What an optimal T2′ certificate looks like

Example 1: hydrogen sulfide with its H2–S–H3 angle at 85°, in cc-pVDZ

Hydrogen sulfide (H₂S, SMILES S), with its H2–S–H3 angle set to 85°. Its nuclei are fixed at these points, in Å:
S 0 0 0.109
H2 0 −0.896 −0.87
H3 0 0.896 −0.87
We keep 8 electrons in 23 localized RHF/cc-pVDZ orbitals, and freeze 10 core electrons. Filled in Hartree–Fock: 1 = sp(S), 2 = px(S), 3 = σ(S–H2), 4 = σ(S–H3). Empty: 5 = σ*(S–H2), 6 = σ*(S–H3). Outer (empty, and beyond the valence shells): 7–15 = s, px, py, pz, dxy, dyz, dz², dxz, dx²−y² on S; 16–19 = s, px, py, pz on H2; 20–23 = s, px, py, pz on H3.

H is the Hamiltonian in these orbitals, defined by its integrals rounded to doubles, and E₀ is its lowest singlet energy, in this finite basis and not the continuum. Energies are in millihartree, measured from the Hartree–Fock energy, rounded to −398.69182 hartree. Hartree–Fock means the solution that our iterations reach, which need not be the lowest. Bounds are proved, rounding errors included, and other numbers are only computed. The bounds are rounded outwards, and the windows between them come from the printed numbers. A solve can stop short of its optimum, usually by under 0.1 millihartree, so two solves of the same program can differ slightly.

A lower bound L comes from a semidefinite program that writes H − L as a sum of squares, plus terms that vanish at this electron number and spin. The P, Q and G conditions supply the squares O†O in which O is a sum of terms a_p a_q (P), of terms a†_p a†_q (Q), or of terms a†_p a_q and a constant (G). The T2′ condition supplies (C + u)†(C + u) + (C + v)(C + v)†, whose three-body parts cancel. Here C is a sum of cubic terms a†_p a_q a_r, and u and v are sums of single annihilators. We use the doublet part of T2′, in which C has spin ½ and is a sum of terms E_pq a_r, where E_pq = a†_p↑ a_q↑ + a†_p↓ a_q↓. The dual program minimizes the energy over one- and two-electron density matrices that give the vanishing terms a zero mean and no allowed square a negative one. No real state need have these relaxed density matrices. A square's mean is a quadratic form in its coefficients, so each condition says that this form's matrix has no negative eigenvalue. To write it, we normal-order the terms with respect to Hartree–Fock, and count distinct products of spin-orbital operators as orthonormal.

An upper bound comes from a trial state, for which we try two or more choices of orbitals and starting point, suggested by a rough solve with T2′, and keep the most promising. Apart from the bound, we compute the state's second-order perturbation correction, from a random sample of its terms if there are too many to sum. After the rough solve, each solve starts near the trial state's density matrices or from an earlier solution, so a relaxed value that hardly affects the lower bound can stay too close to the trial state's.

A selected-CI trial state of about 500,000 determinants in natural orbitals gives E₀ ≤ −171.6, and second-order perturbation theory would lower its energy by 0.06. P, Q and G give E₀ ≥ −210.8, so the window between the bounds is 39.2 wide. Adding T2′ gives E₀ ≥ −172.7, a window of 1.1.

Where the energy is. The pair energy of two occupied orbitals is the mean of the terms of H that move an electron from each into the empty orbitals.
pair (a selection) | in the trial state | relaxed, with P, Q and G | relaxed, with T2′ too
1,1: sp(S), sp(S) | −18.6 | −26.2 | −18.8
1,2: sp(S), px(S) | −20.1 | −24.4 | −20.3
1,3: sp(S), σ(S–H2) | −9.7 | −11.3 | −9.7
2,2: px(S), px(S) | −17.2 | −20.2 | −17.3
2,4: px(S), σ(S–H3) | −15.5 | −18.4 | −15.6
3,3: σ(S–H2), σ(S–H2) | −25.2 | −31.6 | −25.3
3,4: σ(S–H2), σ(S–H3) | −9.5 | −11.8 | −9.6

Where the slack is. The certificate isn't unique, since a conserved quantity such as N̂ times an annihilator can be moved between C and u and v. We move all of those out of C, which makes its coefficients traceless. A block's weight is the sum of its squared coefficients, its rank counts its orthogonal squares that weigh over 1 millihartree, and its slack is the mean of its squares in the trial state. The slacks add up to the window, apart from rounding. A spin multiplet of squares counts once in the rank, and in full in the weight. With T2′, the ranks can depend on how many squares our solver starts with, and need not be what the optimum requires. With P, Q and G alone:
block | rank | weight | slack
singlet P | 191 | 26000 | 7.48
triplet P | 156 | 55000 | 7.48
singlet Q | 5 | 640 | 1.87
triplet Q | 0 | under 1 | 0.00
singlet G | 76 | 27000 | 14.74
triplet G | 52 | 16000 | 7.53
With T2′:
block | rank | weight | slack
singlet P | 89 | 10000 | 0.02
triplet P | 69 | 11000 | 0.01
singlet Q | 1 | 8.6 | 0.00
triplet Q | 0 | under 1 | 0.00
singlet G | 11 | 1700 | 0.17
triplet G | 3 | 18 | 0.00
T2′ | 25 | 39000 | 0.84

Dressed annihilators. The Hartree–Fock state is annihilated by a_s if s is empty and by a†_s if s is filled. So call a_s the leading term of s, in u if s is empty and in v if it is filled. Let Z be the Gram matrix of the T2′ squares' coefficients, shared equally between the two spins, and let W be its block on the leading terms. Column s of Z W⁻¹ defines a square τ_s with the coefficient 1 on the leading term of s and 0 on the other leading terms. With no repulsion, W could be f − μ on the empty orbitals and μ − f on the filled ones, for the Fock matrix f and a Fermi level μ. The table compares them, for the valence orbitals and one outer orbital of each type. It then gives, in thousandths, the trial state's mean of the leading term's square alone (n_s or 1 − n_s, for one spin), its mean of τ_s, and the mean of τ_s at the relaxed density matrices of P, Q and G, where a negative value is a violation. We start the solver with each W_ss near |f_ss − μ|. We stop it once the bound has settled, so a W_ss that hardly affects the bound can still be well off its optimal value.
orbital (a selection) | f_ss | W_ss | leading term alone | τ_s | τ_s, relaxed
1 sp(S) | −674 | 458 | 20.9 | 0.17 | −9.3
2 px(S) | −381 | 196 | 22.5 | 0.22 | 3.1
3 σ(S–H2) | −696 | 483 | 21.3 | 0.13 | −8.0
4 σ(S–H3) | −696 | 483 | 21.3 | 0.13 | −8.0
5 σ*(S–H2) | 370 | 159 | 16.8 | 0.24 | −2.8
6 σ*(S–H3) | 370 | 159 | 16.8 | 0.25 | −2.8
7 outer s(S) | 918 | 721 | 2.5 | 0.01 | −0.5
8 outer px(S) | 700 | 522 | 5.6 | 0.02 | −0.3
11 outer dxy(S) | 891 | 658 | 7.0 | 0.04 | −2.8
16 outer s(H2) | 538 | 354 | 1.2 | 0.04 | 0.1
17 outer px(H2) | 1587 | 1315 | 1.4 | 0.01 | −0.3

Off the diagonal:
orbitals (a selection) | f_st | W_st
1,4 (occupied) | −160 | 135
3,4 (occupied) | −124 | 106
13,18 (empty) | −323 | −304
12,19 (empty) | −319 | −309
18,19 (empty) | 277 | 247
6,20 (empty) | 248 | 194

Double excitations. If the state has the amplitude t on the excitation i↑ j↓ → a↑ b↓, then to first order τ_a needs the term −t E_bj a_i and τ_i the term t E_jb a_a, in order to vanish on it. First-order perturbation theory with the diagonal of f gives t = −(ai|bj)/Δ, where Δ = f_aa + f_bb − f_ii − f_jj. The trial state's counterpart is ⟨a†_a↑ a†_b↓ a_j↓ a_i↑⟩.
i,j → a,b (a selection) | (ai|bj) | Δ | first-order t | trial state | coefficient in τ_a | in τ_i
1,1 → 6,6: sp(S), sp(S) → σ*(S–H3), σ*(S–H3) | 46 | 2088 | −0.022 | −0.034 | 0.033 | −0.039
1,1 → 12,12: sp(S), sp(S) → outer dyz(S), outer dyz(S) | 63 | 4104 | −0.015 | −0.022 | 0.022 | −0.018
1,1 → 13,13: sp(S), sp(S) → outer dz²(S), outer dz²(S) | 69 | 3440 | −0.020 | −0.027 | 0.029 | −0.025
1,1 → 14,14: sp(S), sp(S) → outer dxz(S), outer dxz(S) | 65 | 3168 | −0.021 | −0.025 | 0.027 | −0.026
1,2 → 14,15: sp(S), px(S) → outer dxz(S), outer dx²−y²(S) | 32 | 2961 | −0.011 | −0.014 | 0.016 | −0.014
1,4 → 6,6: sp(S), σ(S–H3) → σ*(S–H3), σ*(S–H3) | −13 | 2110 | 0.006 | 0.021 | −0.024 | 0.020
2,1 → 8,10: px(S), sp(S) → outer px(S), outer pz(S) | 31 | 2496 | −0.012 | −0.016 | 0.018 | −0.013
2,1 → 11,6: px(S), sp(S) → outer dxy(S), σ*(S–H3) | 40 | 2316 | −0.017 | −0.023 | 0.025 | −0.020
2,2 → 8,8: px(S), px(S) → outer px(S), outer px(S) | 74 | 2162 | −0.034 | −0.040 | 0.042 | −0.027
2,2 → 11,11: px(S), px(S) → outer dxy(S), outer dxy(S) | 79 | 2544 | −0.031 | −0.038 | 0.040 | −0.030
2,2 → 14,14: px(S), px(S) → outer dxz(S), outer dxz(S) | 79 | 2582 | −0.031 | −0.037 | 0.040 | −0.031
2,2 → 15,15: px(S), px(S) → outer dx²−y²(S), outer dx²−y²(S) | 73 | 2754 | −0.027 | −0.035 | 0.036 | −0.030
3,3 → 5,5: σ(S–H2), σ(S–H2) → σ*(S–H2), σ*(S–H2) | 130 | 2132 | −0.061 | −0.083 | 0.082 | −0.080
3,3 → 16,16: σ(S–H2), σ(S–H2) → outer s(H2), outer s(H2) | 43 | 2468 | −0.017 | −0.019 | 0.017 | −0.016
3,3 → 17,17: σ(S–H2), σ(S–H2) → outer px(H2), outer px(H2) | 88 | 4566 | −0.019 | −0.022 | 0.025 | −0.016
3,3 → 18,18: σ(S–H2), σ(S–H2) → outer py(H2), outer py(H2) | 84 | 5100 | −0.016 | −0.020 | 0.023 | −0.014
4,2 → 6,8: σ(S–H3), px(S) → σ*(S–H3), outer px(S) | −37 | 2147 | 0.017 | 0.018 | −0.018 | 0.017
4,3 → 6,5: σ(S–H3), σ(S–H2) → σ*(S–H3), σ*(S–H2) | 25 | 2132 | −0.012 | −0.014 | 0.014 | −0.013

Other terms. These are the largest coefficients of E_pq a_r in some of the τ_s. Before each we give the integral (sr|pq), to which its product with a†_s contributes.

τ_2, led by px(S):
p,q,r | (sr|pq) | coefficient
6,4,21: σ*(S–H3), σ(S–H3), outer px(H3) | −25 | 0.10
5,3,17: σ*(S–H2), σ(S–H2), outer px(H2) | −25 | 0.10
16,3,17: outer s(H2), σ(S–H2), outer px(H2) | −10 | 0.10
20,4,21: outer s(H3), σ(S–H3), outer px(H3) | −10 | 0.10
17,3,16: outer px(H2), σ(S–H2), outer s(H2) | 3 | −0.09
21,4,20: outer px(H3), σ(S–H3), outer s(H3) | 3 | −0.09
8,8,2: outer px(S), outer px(S), px(S) | 406 | −0.09
21,21,21: outer px(H3), outer px(H3), outer px(H3) | 64 | −0.08

τ_5, led by σ*(S–H2):
p,q,r | (sr|pq) | coefficient
5,3,16: σ*(S–H2), σ(S–H2), outer s(H2) | −47 | 0.14
19,5,5: outer pz(H2), σ*(S–H2), σ*(S–H2) | 12 | 0.14
16,5,5: outer s(H2), σ*(S–H2), σ*(S–H2) | 95 | 0.13
8,2,16: outer px(S), px(S), outer s(H2) | −9 | −0.13
19,19,5: outer pz(H2), outer pz(H2), σ*(S–H2) | 565 | 0.11
19,19,3: outer pz(H2), outer pz(H2), σ(S–H2) | −144 | −0.11
16,16,3: outer s(H2), outer s(H2), σ(S–H2) | −95 | −0.11
18,18,3: outer py(H2), outer py(H2), σ(S–H2) | −148 | −0.11

τ_11, led by outer dxy(S):
p,q,r | (sr|pq) | coefficient
3,3,2: σ(S–H2), σ(S–H2), px(S) | −56 | −0.04
4,4,2: σ(S–H3), σ(S–H3), px(S) | 56 | 0.04
11,2,2: outer dxy(S), px(S), px(S) | 79 | 0.04
9,7,2: outer py(S), outer s(S), px(S) | 45 | 0.04
19,19,2: outer pz(H2), outer pz(H2), px(S) | −51 | −0.03
23,23,2: outer pz(H3), outer pz(H3), px(S) | 51 | 0.03
17,17,2: outer px(H2), outer px(H2), px(S) | −48 | −0.03
21,21,2: outer px(H3), outer px(H3), px(S) | 48 | 0.03

τ_14, led by outer dxz(S):
p,q,r | (sr|pq) | coefficient
1,1,2: sp(S), sp(S), px(S) | 67 | 0.07
1,2,1: sp(S), px(S), sp(S) | 54 | 0.04
2,1,1: px(S), sp(S), sp(S) | 54 | 0.04
14,2,2: outer dxz(S), px(S), px(S) | 79 | 0.04
10,7,2: outer pz(S), outer s(S), px(S) | 43 | 0.04
7,10,2: outer s(S), outer pz(S), px(S) | 43 | 0.03
10,10,2: outer pz(S), outer pz(S), px(S) | 16 | 0.03
3,3,2: σ(S–H2), σ(S–H2), px(S) | −56 | −0.03

How the squares rebuild H. The term a†_s↑ a†_p↓ a_q↓ a_r↑ has the coefficient (sr|pq) in H. The T2′ squares supply it through products of a cubic term with a single operator from u or v, which can carry any of the four indices, and through products of two cubic terms. Up to rounding, the parts in each row add up to the integral.
integral (a selection) | value | single s | single r | single p | single q | two cubic terms | P | Q and G
(1,2|1,2) | 78 | 33 | 5 | 33 | 5 | −1 | 1 | 3
(1,2|1,14) | 54 | 12 | 2 | 11 | 25 | 0 | 0 | 3
(1,2|5,11) | −37 | −21 | −3 | 0 | −8 | −4 | 0 | −1
(1,2|7,8) | 59 | 23 | 15 | 3 | 5 | 12 | 0 | 2
(1,2|15,2) | 63 | 3 | 9 | 33 | 6 | 5 | 0 | 6
(2,4|2,4) | 27 | 6 | 6 | 6 | 6 | 0 | 1 | 2
(3,5|3,5) | 130 | 36 | 17 | 36 | 17 | 9 | 8 | 6
(3,17|5,17) | −68 | −13 | −23 | −1 | −24 | 3 | −10 | 0
(3,18|5,18) | −60 | −9 | −19 | −1 | −25 | 3 | −9 | 0
(4,21|4,21) | 88 | 8 | 29 | 8 | 29 | 0 | 12 | 2
(5,18|5,18) | 72 | 1 | 21 | 1 | 21 | 0 | 29 | 0
(5,19|5,19) | 76 | 1 | 22 | 1 | 22 | −1 | 31 | 0

Example 2: hydrazine with the three bonds at N2 each 16° out of plane, in cc-pVDZ

The definitions and methods carry over from above, with every symbol now referring to this example.

Hydrazine (H₄N₂, SMILES NN, with its heavy atoms numbered from the left), with the three bonds at N2 each 16° out of plane. Its nuclei are fixed at these points, in Å:
N1 0.09 0.151 −0.7
N2 −0.218 −0.085 0.671
H3 1.094 0.163 −0.888
H4 −0.327 −0.599 −1.245
H5 −0.198 0.784 1.197
H6 0.328 −0.812 1.138
We keep 14 electrons in 46 localized RHF/cc-pVDZ orbitals, and freeze 4 core electrons. Filled in Hartree–Fock: 1 = sp(N1), 2 = σ(N1–N2), 3 = σ(N1–H3), 4 = σ(N1–H4), 5 = sp(N2), 6 = σ(N2–H5), 7 = σ(N2–H6). Empty: 8 = σ*(N1–N2), 9 = σ*(N1–H3), 10 = σ*(N1–H4), 11 = σ*(N2–H5), 12 = σ*(N2–H6). Outer (empty, and beyond the valence shells): 13–21 = s, px, py, pz, dxy, dyz, dz², dxz, dx²−y² on N1; 22–30 = s, px, py, pz, dxy, dyz, dz², dxz, dx²−y² on N2; 31–34 = s, px, py, pz on H3; 35–38 = s, px, py, pz on H4; 39–42 = s, px, py, pz on H5; 43–46 = s, px, py, pz on H6.

Energies are in millihartree, measured from the Hartree–Fock energy, rounded to −111.18412 hartree.

A selected-CI trial state of about 500,000 determinants in localized orbitals gives E₀ ≤ −369.5, and second-order perturbation theory would lower its energy by 13.7. P, Q and G give E₀ ≥ −484.8, so the window between the bounds is 115.3 wide. Adding T2′ gives E₀ ≥ −387.2, a window of 17.7.

Where the energy is.
pair (a selection) | in the trial state | relaxed, with P, Q and G | relaxed, with T2′ too
1,1: sp(N1), sp(N1) | −20.2 | −27.7 | −21.5
2,2: σ(N1–N2), σ(N1–N2) | −24.7 | −34.9 | −25.7
3,3: σ(N1–H3), σ(N1–H3) | −26.2 | −35.6 | −27.3
4,4: σ(N1–H4), σ(N1–H4) | −25.9 | −35.4 | −27.1
5,5: sp(N2), sp(N2) | −19.9 | −26.7 | −21.1
5,6: sp(N2), σ(N2–H5) | −18.4 | −23.2 | −20.2
6,6: σ(N2–H5), σ(N2–H5) | −25.7 | −35.2 | −26.9

Where the slack is. With P, Q and G alone:
block | rank | weight | slack
singlet P | 775 | 81000 | 18.07
triplet P | 661 | 170000 | 15.81
singlet Q | 18 | 1600 | 4.74
triplet Q | 1 | 4.4 | 0.00
singlet G | 277 | 87000 | 57.29
triplet G | 168 | 47000 | 19.22
With T2′:
block | rank | weight | slack
singlet P | 184 | 21000 | 0.24
triplet P | 162 | 25000 | 0.03
singlet Q | 1 | 19 | 0.01
triplet Q | 0 | under 1 | 0.00
singlet G | 31 | 4600 | 1.96
triplet G | 25 | 200 | 0.00
T2′ | 50 | 130000 | 15.38

Dressed annihilators. Here W is nearly singular, so in forming the τ_s we don't count the leading term of 12.
orbital (a selection) | f_ss | W_ss | leading term alone | τ_s | τ_s, relaxed
1 sp(N1) | −476 | 279 | 15.6 | 1.02 | 4.4
2 σ(N1–N2) | −828 | 613 | 21.2 | 1.02 | −14.7
3 σ(N1–H3) | −796 | 603 | 16.3 | 0.69 | −7.4
4 σ(N1–H4) | −796 | 603 | 16.0 | 0.72 | −8.0
5 sp(N2) | −455 | 259 | 15.7 | 1.02 | 7.0
6 σ(N2–H5) | −801 | 607 | 15.9 | 0.70 | −8.1
7 σ(N2–H6) | −801 | 607 | 16.1 | 0.71 | −7.7
8 σ*(N1–N2) | 576 | 228 | 18.5 | 1.08 | −6.6
9 σ*(N1–H3) | 602 | 306 | 12.0 | 1.61 | −2.8
10 σ*(N1–H4) | 605 | 308 | 11.4 | 1.37 | −1.6
11 σ*(N2–H5) | 610 | 312 | 11.3 | 0.94 | −2.5
12 σ*(N2–H6) | 604 | 308 | 11.8 | – | –
13 outer s(N1) | 1730 | 1417 | 1.6 | 0.16 | −0.3
14 outer px(N1) | 1252 | 982 | 2.1 | 0.18 | −0.4
17 outer dxy(N1) | 2464 | 2095 | 2.1 | 0.13 | −1.0
31 outer s(H3) | 668 | 441 | 0.9 | 0.84 | −0.6
32 outer px(H3) | 2554 | 2183 | 0.4 | 0.04 | −0.1

Off the diagonal:
orbitals (a selection) | f_st | W_st
6,7 (occupied) | −171 | 148
3,4 (occupied) | −170 | 147
2,4 (occupied) | −143 | 120
2,6 (occupied) | −143 | 120
17,33 (empty) | −383 | −364
27,41 (empty) | 360 | 353
21,31 (empty) | 355 | 315
10,35 (empty) | 348 | 281

Double excitations.
i,j → a,b (a selection) | (ai|bj) | Δ | first-order t | trial state | coefficient in τ_a | in τ_i
1,1 → 8,8: sp(N1), sp(N1) → σ*(N1–N2), σ*(N1–N2) | 34 | 2104 | −0.016 | −0.022 | 0.024 | −0.031
1,1 → 9,9: sp(N1), sp(N1) → σ*(N1–H3), σ*(N1–H3) | 31 | 2156 | −0.014 | −0.018 | 0.020 | −0.023
1,1 → 15,15: sp(N1), sp(N1) → outer py(N1), outer py(N1) | 87 | 3236 | −0.027 | −0.033 | 0.036 | −0.024
2,1 → 8,15: σ(N1–N2), sp(N1) → σ*(N1–N2), outer py(N1) | −55 | 3022 | 0.018 | 0.019 | −0.021 | 0.020
2,2 → 8,8: σ(N1–N2), σ(N1–N2) → σ*(N1–N2), σ*(N1–N2) | 187 | 2808 | −0.067 | −0.084 | 0.087 | −0.082
2,3 → 8,9: σ(N1–N2), σ(N1–H3) → σ*(N1–N2), σ*(N1–H3) | 55 | 2802 | −0.020 | −0.019 | 0.021 | −0.020
2,4 → 8,10: σ(N1–N2), σ(N1–H4) → σ*(N1–N2), σ*(N1–H4) | 56 | 2805 | −0.020 | −0.019 | 0.021 | −0.020
2,5 → 8,23: σ(N1–N2), sp(N2) → σ*(N1–N2), outer px(N2) | −61 | 2971 | 0.021 | 0.021 | −0.023 | 0.022
2,7 → 8,12: σ(N1–N2), σ(N2–H6) → σ*(N1–N2), σ*(N2–H6) | −54 | 2809 | 0.019 | 0.018 | −0.021 | 0.019
3,1 → 9,15: σ(N1–H3), sp(N1) → σ*(N1–H3), outer py(N1) | −62 | 3016 | 0.021 | 0.022 | −0.023 | 0.020
3,3 → 9,9: σ(N1–H3), σ(N1–H3) → σ*(N1–H3), σ*(N1–H3) | 167 | 2796 | −0.060 | −0.076 | 0.071 | −0.068
3,4 → 9,10: σ(N1–H3), σ(N1–H4) → σ*(N1–H3), σ*(N1–H4) | 58 | 2799 | −0.021 | −0.019 | 0.020 | −0.017
4,4 → 10,10: σ(N1–H4), σ(N1–H4) → σ*(N1–H4), σ*(N1–H4) | 167 | 2802 | −0.060 | −0.076 | 0.071 | −0.066
5,5 → 8,8: sp(N2), sp(N2) → σ*(N1–N2), σ*(N1–N2) | 32 | 2062 | −0.016 | −0.021 | 0.024 | −0.031
5,5 → 23,23: sp(N2), sp(N2) → outer px(N2), outer px(N2) | 102 | 3134 | −0.033 | −0.039 | 0.042 | −0.027
6,5 → 11,23: σ(N2–H5), sp(N2) → σ*(N2–H5), outer px(N2) | 69 | 2978 | −0.023 | −0.024 | 0.027 | −0.021
6,6 → 11,11: σ(N2–H5), σ(N2–H5) → σ*(N2–H5), σ*(N2–H5) | 166 | 2822 | −0.059 | −0.075 | 0.072 | −0.066
6,7 → 11,12: σ(N2–H5), σ(N2–H6) → σ*(N2–H5), σ*(N2–H6) | 57 | 2816 | −0.020 | −0.019 | 0.026 | −0.016
7,5 → 12,23: σ(N2–H6), sp(N2) → σ*(N2–H6), outer px(N2) | 64 | 2972 | −0.022 | −0.022 | – | −0.020

Other terms.

τ_1, led by sp(N1):
p,q,r | (sr|pq) | coefficient
15,15,1: outer py(N1), outer py(N1), sp(N1) | 525 | −0.14
1,1,1: sp(N1), sp(N1), sp(N1) | 728 | −0.13
21,21,1: outer dx²−y²(N1), outer dx²−y²(N1), sp(N1) | 654 | −0.11
17,17,1: outer dxy(N1), outer dxy(N1), sp(N1) | 651 | −0.11
14,14,1: outer px(N1), outer px(N1), sp(N1) | 465 | −0.09
18,18,1: outer dyz(N1), outer dyz(N1), sp(N1) | 644 | −0.09
16,16,1: outer pz(N1), outer pz(N1), sp(N1) | 459 | −0.09
13,13,1: outer s(N1), outer s(N1), sp(N1) | 491 | −0.08

τ_2, led by σ(N1–N2):
p,q,r | (sr|pq) | coefficient
30,30,8: outer dx²−y²(N2), outer dx²−y²(N2), σ*(N1–N2) | −135 | 0.09
26,26,8: outer dxy(N2), outer dxy(N2), σ*(N1–N2) | −135 | 0.09
17,17,8: outer dxy(N1), outer dxy(N1), σ*(N1–N2) | 134 | −0.09
21,21,8: outer dx²−y²(N1), outer dx²−y²(N1), σ*(N1–N2) | 135 | −0.09
18,18,8: outer dyz(N1), outer dyz(N1), σ*(N1–N2) | 130 | −0.09
29,29,8: outer dxz(N2), outer dxz(N2), σ*(N1–N2) | −129 | 0.09
1,1,8: sp(N1), sp(N1), σ*(N1–N2) | 136 | −0.09
20,20,8: outer dxz(N1), outer dxz(N1), σ*(N1–N2) | 129 | −0.09

τ_6, led by σ(N2–H5):
p,q,r | (sr|pq) | coefficient
42,42,6: outer pz(H5), outer pz(H5), σ(N2–H5) | 652 | −0.16
41,41,6: outer py(H5), outer py(H5), σ(N2–H5) | 657 | −0.16
40,40,6: outer px(H5), outer px(H5), σ(N2–H5) | 644 | −0.15
11,11,6: σ*(N2–H5), σ*(N2–H5), σ(N2–H5) | 680 | −0.12
40,40,11: outer px(H5), outer px(H5), σ*(N2–H5) | −106 | 0.12
42,42,11: outer pz(H5), outer pz(H5), σ*(N2–H5) | −100 | 0.11
39,39,11: outer s(H5), outer s(H5), σ*(N2–H5) | −71 | 0.10
39,11,39: outer s(H5), σ*(N2–H5), outer s(H5) | −50 | 0.09

τ_8, led by σ*(N1–N2):
p,q,r | (sr|pq) | coefficient
5,5,2: sp(N2), sp(N2), σ(N1–N2) | −136 | −0.11
1,1,2: sp(N1), sp(N1), σ(N1–N2) | 136 | 0.10
6,6,2: σ(N2–H5), σ(N2–H5), σ(N1–N2) | −121 | −0.10
3,3,2: σ(N1–H3), σ(N1–H3), σ(N1–N2) | 122 | 0.10
4,4,2: σ(N1–H4), σ(N1–H4), σ(N1–N2) | 120 | 0.10
7,7,2: σ(N2–H6), σ(N2–H6), σ(N1–N2) | −123 | −0.10
30,30,2: outer dx²−y²(N2), outer dx²−y²(N2), σ(N1–N2) | −135 | −0.09
26,26,2: outer dxy(N2), outer dxy(N2), σ(N1–N2) | −135 | −0.09

How the squares rebuild H.
integral (a selection) | value | single s | single r | single p | single q | two cubic terms | P | Q and G
(1,4|1,4) | 38 | 5 | 13 | 5 | 13 | −2 | 1 | 3
(2,8|2,8) | 187 | 48 | 22 | 48 | 22 | 19 | 3 | 24
(3,9|3,9) | 167 | 39 | 27 | 39 | 27 | 11 | 9 | 14
(3,9|32,9) | 88 | 7 | 2 | 11 | 8 | 25 | 14 | 20
(5,6|5,6) | 41 | 5 | 14 | 5 | 14 | −1 | 1 | 3
(5,6|5,30) | 38 | 3 | 2 | 2 | 25 | 1 | 0 | 5
(5,7|5,26) | 38 | 3 | 2 | 3 | 26 | 1 | 0 | 4
(6,11|41,11) | 76 | 3 | 3 | 8 | 8 | 23 | 12 | 19
(9,32|9,32) | 105 | 0 | 38 | 0 | 38 | −2 | 31 | 1
(11,41|11,41) | 99 | −1 | 39 | −1 | 39 | −2 | 24 | 1